Three-index conditions on a few orbitals: quartet BSi, (7e, 8o)

The bond length is set to 1.91 Å. H is the Coulomb Hamiltonian of 7 electrons in the 8 natural orbitals of a ⁴A₂ CASSCF/cc-pVTZ solution, with 6 inner orbitals (4 a₁, 1 b₁, 1 b₂) kept full. This finite model is defined by its integrals in double precision, and its lower bounds say nothing about the continuum.

Orbitals (C2v labels; main atomic weights):
1 (a₁): σ; Si 3s 51%, B 2s 30%
2 (a₁): nonbonding σ; Si 3p 39%, Si 3s 33%
3 (a₁): σ on B; B 2p 59%, B 2s 25%
4 (b₁), 5 (b₂): π; Si 3p 54%, B 2p 45%
6 (b₁), 7 (b₂): π*; B 2p 52%, Si 3p 45%
8 (a₁): σ*; Si 3p 41%, B 2p 24%, B 2s 16%

The determinant Φ with occupations |22111000⟩ and unpaired spins up lies at −313.4677 hartree. E is H's lowest quartet eigenvalue, in millihartree (mEh) from there, and −E will be called the correlation energy. On which orbitals must T1 and T2′ be imposed to mend the DQG lower bound?

Energy bounds are rounded outwards (lower ones down, upper ones up). The gaps and percentages that follow come from the printed numbers.

⟨H⟩ is linear in the one- and two-electron density matrices (the moments), so its minimum under conditions that every state obeys is a lower bound, here certified in interval arithmetic. The minimizing moments are called the optimum. With annihilators a, occupations n = a†a and their total N, ⟨B†B⟩ ≥ 0 for any linear combination B of monomials aa (D), a†a† (Q) or a†a (G). For aaa (T1) or a†aa (T2), the three-electron terms cancel in ⟨B†B + BB†⟩ ≥ 0. T2′ is ⟨B†B + CC†⟩ ≥ 0, where C is of type a†aa and B adds single annihilators to it. With S_z = S = 3/2, the sum rules are ⟨X(N↑ − 5)⟩ = ⟨X(N↓ − 2)⟩ = ⟨XS₊⟩ = 0 for X = 1 or a†a.

Full CI (352 ⁴A₂ functions) gives a state Ψ with the leading weights |22111000⟩ 0.909, |21201100⟩ 0.010, |21210010⟩ 0.010, |22100110⟩ 0.0096, |20111200⟩ 0.0067, |20111020⟩ 0.0067 and occupations 1.973, 1.914, 1.011, 0.981, 0.981, 0.055, 0.055, 0.029. Ψ proves E ≤ −66.729 and is numerically exact, so a lower bound's gap to that is its own slack. DQG gives E ≥ −77.93 in 0.6 s, a gap of 11.201 mEh, or 17% of the correlation energy.

Restricted to k orbitals, T1 and T2′ are matrices with one row for each operator, or C(2k,3) + 2k C(2k,2) + 2k rows. The DQG optimum, with (uncertified) occupations 1.957, 1.868, 1.012, 0.985, 0.985, 0.076, 0.076, 0.040, violates them by over 10⁻⁵ on 0 of the 28 pairs, 8 of the 56 triples and 38 of the 70 quadruples of orbitals. An eigenvalue is the least value of a condition's mean square over B with coefficients of norm 1. Each line below adds the conditions on one of the most violated sets to DQG, or on all sets of a size at once, as separate matrices.
orbitals | rows | lowest eigenvalue | E ≥ | DQG gap closed
{1,2,8} | 116 | −0.0061 | −77.80 | 1.2%
{1,2,6} | 116 | −0.0055 | −77.90 | 0.3%
{1,2,7} | 116 | −0.0055 | −77.90 | 0.3%
{1,2,3,8} | 288 | −0.0098 | −76.59 | 12%
{1,2,4,6} | 288 | −0.0089 | −77.80 | 1.2%
{1,2,5,7} | 288 | −0.0089 | −77.80 | 1.2%
{1,2,4,8} | 288 | −0.0067 | −77.78 | 1.3%
all pairs | 896 | – | −77.93 | 0%
all triples | 6496 | – | −77.65 | 2.5%

Now grow the best of those quadruples, 1 [σ], 2 [nonbonding σ], 3 [σ on B] and 8 [σ*], by adding each time the orbital that exposes the lowest eigenvalue. The DQG optimum violates T1 on the set. Take B₁ = a₈↑a₂↑a₁↓, B₂ = a₈↑a₁↓a₁↑, B₃ = a₈↓a₃↑a₁↑ and B₄ = a₈↑a₃↑a₁↓, with {B₁†, B₃} = 0 (braces are anticommutators).
rounded mean of | Ψ | DQG
{B₁†, B₁} = n₁↓n₂↑n₈↑ + (1−n₁↓)(1−n₂↑)(1−n₈↑) = 1 − n₁↓ − n₂↑ − n₈↑ + n₁↓n₂↑ + n₁↓n₈↑ + n₂↑n₈↑ | 0.01828 | 0.01981
{B₂†, B₂} = n₁↑n₁↓n₈↑ + (1−n₁↑)(1−n₁↓)(1−n₈↑) | 0.01536 | 0.01094
{B₃†, B₃} = n₁↑n₃↑n₈↓ + (1−n₁↑)(1−n₃↑)(1−n₈↓) | 0.00773 | 0.00762
{B₄†, B₄} = n₁↓n₃↑n₈↑ + (1−n₁↓)(1−n₃↑)(1−n₈↑) | 0.00946 | 0.00614
{B₁†, B₂} = −[n₁↓n₈↑ − (1−n₁↓)(1−n₈↑)]a†₂↑a₁↑ = (1 − n₁↓ − n₈↑)a†₂↑a₁↑ | −0.00287 | −0.00367
{B₁†, B₄} = [n₁↓n₈↑ − (1−n₁↓)(1−n₈↑)]a†₂↑a₃↑ = −(1 − n₁↓ − n₈↑)a†₂↑a₃↑ | −0.00583 | −0.00718
{B₂†, B₃} = [n₁↑ + (1−n₁↑)]a†₁↓a†₈↑a₈↓a₃↑ = a†₁↓a†₈↑a₈↓a₃↑ | 0.00389 | 0.00508
{B₂†, B₄} = −[n₁↓n₈↑ − (1−n₁↓)(1−n₈↑)]a†₁↑a₃↑ = (1 − n₁↓ − n₈↑)a†₁↑a₃↑ | −0.00350 | −0.00451
{B₃†, B₄} = [n₃↑ + (1−n₃↑)]a†₁↑a†₈↓a₈↑a₁↓ = a†₁↑a†₈↓a₈↑a₁↓ | −0.00128 | −0.00027
For B = 2B₁ + 3B₂ − 2B₃ + 4B₄, the last column gives ⟨B†B + BB†⟩ = 4×0.01981 + 9×0.01094 + 4×0.00762 + 16×0.00614 − 12×0.00367 − 16×0.00718 − 12×0.00508 − 24×0.00451 + 16×0.00027 = −0.01738, against 0.15572 in Ψ.
The DQG optimum violates T2′ on the set. Take B₁ = a†₃↑a₈↑a₁↓ and B₂ = a†₂↑a₈↑a₁↓.
rounded mean of | Ψ | DQG
{B₁†, B₁} = n₁↓(1−n₃↑)n₈↑ + (1−n₁↓)n₃↑(1−n₈↑) = n₃↑ − n₁↓n₃↑ + n₁↓n₈↑ − n₃↑n₈↑ | 0.0212 | 0.0162
{B₂†, B₂} = n₁↓(1−n₂↑)n₈↑ + (1−n₁↓)n₂↑(1−n₈↑) | 0.0123 | 0.0026
{B₁†, B₂} = −[n₁↓n₈↑ − (1−n₁↓)(1−n₈↑)]a†₂↑a₃↑ = (1 − n₁↓ − n₈↑)a†₂↑a₃↑ | 0.0058 | 0.0072
In the last column the cross term's size exceeds the Cauchy–Schwarz limit √(0.0162×0.0026) = 0.0065. For B = B₁ − 2B₂, ⟨B†B + BB†⟩ = 0.0162 + 4×0.0026 − 4×0.0072 = −0.0022, against 0.0472 in Ψ. With 288 rows on {1,2,3,8} (0.8 s), E ≥ −76.59: 12% of the DQG gap is closed.

Adding orbital 4, 5, 6 or 7 would expose an eigenvalue of −0.0020, −0.0020, −0.0051 or −0.0051, so 7 [π*] is next. The previous optimum violates T2′ on the enlarged set. Take B₁ = a†₇↓a₂↓a₁↓ and B₂ = a†₂↑a₇↑a₁↓.
rounded mean of | Ψ | optimum
{B₁†, B₁} = n₁↓n₂↓(1−n₇↓) + (1−n₁↓)(1−n₂↓)n₇↓ = n₇↓ + n₁↓n₂↓ − n₁↓n₇↓ − n₂↓n₇↓ | 0.9270 | 0.8991
{B₂†, B₂} = n₁↓(1−n₂↑)n₇↑ + (1−n₁↓)n₂↑(1−n₇↑) | 0.0153 | 0.0068
{B₁†, B₂} = [n₁↓ + (1−n₁↓)]a†₂↑a†₂↓a₇↓a₇↑ = a†₂↑a†₂↓a₇↓a₇↑ | −0.0789 | −0.0894
In the last column the cross term's size exceeds the Cauchy–Schwarz limit √(0.8991×0.0068) = 0.0782. For B = B₁ + 8B₂, ⟨B†B + BB†⟩ = 0.8991 + 64×0.0068 − 16×0.0894 = −0.0961, against 0.6438 in Ψ. With 580 rows on {1,2,3,7,8} (1.1 s), E ≥ −76.32: 14% of the DQG gap is closed.

Adding orbital 4, 5 or 6 would expose an eigenvalue of −0.0025, −0.011 or −0.0079, so 5 [π] is next. The previous optimum violates T1 on the enlarged set. Take B₁ = a₅↑a₂↑a₁↓ and B₂ = a₇↑a₅↓a₅↑.
rounded mean of | Ψ | optimum
{B₁†, B₁} = n₁↓n₂↑n₅↑ + (1−n₁↓)(1−n₂↑)(1−n₅↑) = 1 − n₁↓ − n₂↑ − n₅↑ + n₁↓n₂↑ + n₁↓n₅↑ + n₂↑n₅↑ | 0.9362 | 0.9389
{B₂†, B₂} = n₅↑n₅↓n₇↑ + (1−n₅↑)(1−n₅↓)(1−n₇↑) | 0.0096 | 0.0042
{B₁†, B₂} = [n₅↑ + (1−n₅↑)]a†₁↓a†₂↑a₇↑a₅↓ = a†₁↓a†₂↑a₇↑a₅↓ | −0.0623 | −0.0819
In the last column the cross term's size exceeds the Cauchy–Schwarz limit √(0.9389×0.0042) = 0.0628. For B = B₁ + 9B₂, ⟨B†B + BB†⟩ = 0.9389 + 81×0.0042 − 18×0.0819 = −0.1951, against 0.5924 in Ψ.
The previous optimum violates T2′ on the enlarged set. Take B₁ = a†₅↓a₅↑a₁↓, B₂ = a†₇↓a₅↑a₂↓ and B₃ = a†₂↑a₇↑a₅↑.
rounded mean of | Ψ | optimum
{B₁†, B₁} = n₁↓n₅↑(1−n₅↓) + (1−n₁↓)(1−n₅↑)n₅↓ = n₅↓ + n₁↓n₅↑ − n₁↓n₅↓ − n₅↑n₅↓ | 0.9490 | 0.9421
{B₂†, B₂} = n₂↓n₅↑(1−n₇↓) + (1−n₂↓)(1−n₅↑)n₇↓ | 0.9263 | 0.9010
{B₃†, B₃} = (1−n₂↑)n₅↑n₇↑ + n₂↑(1−n₅↑)(1−n₇↑) | 0.0129 | 0.0133
{B₁†, B₂} = −[n₅↑ + (1−n₅↑)]a†₁↓a†₇↓a₅↓a₂↓ = −a†₁↓a†₇↓a₅↓a₂↓ | 0.0054 | 0.0057
{B₁†, B₃} = −[n₅↑ + (1−n₅↑)]a†₁↓a†₂↑a₇↑a₅↓ = −a†₁↓a†₂↑a₇↑a₅↓ | 0.0623 | 0.0819
{B₂†, B₃} = −[n₅↑ + (1−n₅↑)]a†₂↑a†₂↓a₇↓a₇↑ = −a†₂↑a†₂↓a₇↓a₇↑ | 0.0789 | 0.0816
For B = B₁ + B₂ − 10B₃, the last column gives ⟨B†B + BB†⟩ = 0.9421 + 0.9010 + 100×0.0133 + 2×0.0057 − 20×0.0819 − 20×0.0816 = −0.0855, against 0.3521 in Ψ. With 1,024 rows on {1,2,3,5,7,8} (2.5 s), E ≥ −74.21: 33% of the DQG gap is closed.

Adding orbital 4 or 6 would expose an eigenvalue of −0.0053 or −0.0077, so 6 [π*] is next. The previous optimum violates T1 on the enlarged set. Take B₁ = a₆↑a₅↓a₃↑, B₂ = a₆↑a₅↓a₂↑, B₃ = a₇↓a₆↑a₃↑ and B₄ = a₇↓a₆↑a₂↑.
rounded mean of | Ψ | optimum
{B₁†, B₁} = n₃↑n₅↓n₆↑ + (1−n₃↑)(1−n₅↓)(1−n₆↑) = 1 − n₃↑ − n₅↓ − n₆↑ + n₃↑n₅↓ + n₃↑n₆↑ + n₅↓n₆↑ | 0.00591 | 0.01641
{B₂†, B₂} = n₂↑n₅↓n₆↑ + (1−n₂↑)(1−n₅↓)(1−n₆↑) | 0.01136 | 0.01355
{B₃†, B₃} = n₃↑n₆↑n₇↓ + (1−n₃↑)(1−n₆↑)(1−n₇↓) | 0.00822 | 0.01047
{B₄†, B₄} = n₂↑n₆↑n₇↓ + (1−n₂↑)(1−n₆↑)(1−n₇↓) | 0.00867 | 0.00414
{B₁†, B₂} = [n₅↓n₆↑ − (1−n₅↓)(1−n₆↑)]a†₃↑a₂↑ = −(1 − n₅↓ − n₆↑)a†₃↑a₂↑ | 0.00285 | 0.00523
{B₁†, B₃} = −[n₃↑n₆↑ − (1−n₃↑)(1−n₆↑)]a†₅↓a₇↓ = (1 − n₃↑ − n₆↑)a†₅↓a₇↓ | −0.00086 | −0.00268
{B₁†, B₄} = −[n₆↑ + (1−n₆↑)]a†₃↑a†₅↓a₇↓a₂↑ = −a†₃↑a†₅↓a₇↓a₂↑ | 0.00139 | 0.00194
{B₂†, B₃} = −[n₆↑ + (1−n₆↑)]a†₂↑a†₅↓a₇↓a₃↑ = −a†₂↑a†₅↓a₇↓a₃↑ | 0.00445 | 0.00471
{B₂†, B₄} = −[n₂↑n₆↑ − (1−n₂↑)(1−n₆↑)]a†₅↓a₇↓ = (1 − n₂↑ − n₆↑)a†₅↓a₇↓ | 0.00155 | 0.00045
{B₃†, B₄} = [n₆↑n₇↓ − (1−n₆↑)(1−n₇↓)]a†₃↑a₂↑ = −(1 − n₆↑ − n₇↓)a†₃↑a₂↑ | 0.00373 | 0.00563
For B = B₁ − B₂ + 2B₃ − 3B₄, the last column gives ⟨B†B + BB†⟩ = 0.01641 + 0.01355 + 4×0.01047 + 9×0.00414 − 2×0.00523 − 4×0.00268 − 6×0.00194 − 4×0.00471 + 6×0.00045 − 12×0.00563 = −0.00742, against 0.05744 in Ψ.
The previous optimum violates T2′ on the enlarged set. Take B₁ = a†₆↓a₂↓a₁↓ and B₂ = a†₂↑a₆↑a₁↓.
rounded mean of | Ψ | optimum
{B₁†, B₁} = n₁↓n₂↓(1−n₆↓) + (1−n₁↓)(1−n₂↓)n₆↓ = n₆↓ + n₁↓n₂↓ − n₁↓n₆↓ − n₂↓n₆↓ | 0.9270 | 0.9047
{B₂†, B₂} = n₁↓(1−n₂↑)n₆↑ + (1−n₁↓)n₂↑(1−n₆↑) | 0.0153 | 0.0088
{B₁†, B₂} = [n₁↓ + (1−n₁↓)]a†₂↑a†₂↓a₆↓a₆↑ = a†₂↑a†₂↓a₆↓a₆↑ | −0.0789 | −0.0951
In the last column the cross term's size exceeds the Cauchy–Schwarz limit √(0.9047×0.0088) = 0.0892. For B = B₁ + 8B₂, ⟨B†B + BB†⟩ = 0.9047 + 64×0.0088 − 16×0.0951 = −0.0537, against 0.6438 in Ψ. With 1,652 rows on {1,2,3,5,6,7,8} (3.5 s), E ≥ −72.58: 48% of the DQG gap is closed.

Orbital 4 [π] comes last. With 2,496 rows on {1,2,3,4,5,6,7,8} (8.9 s), E ≥ −67.163: 96% of the DQG gap is closed, and 0.434 mEh (0.65% of the correlation energy) is left.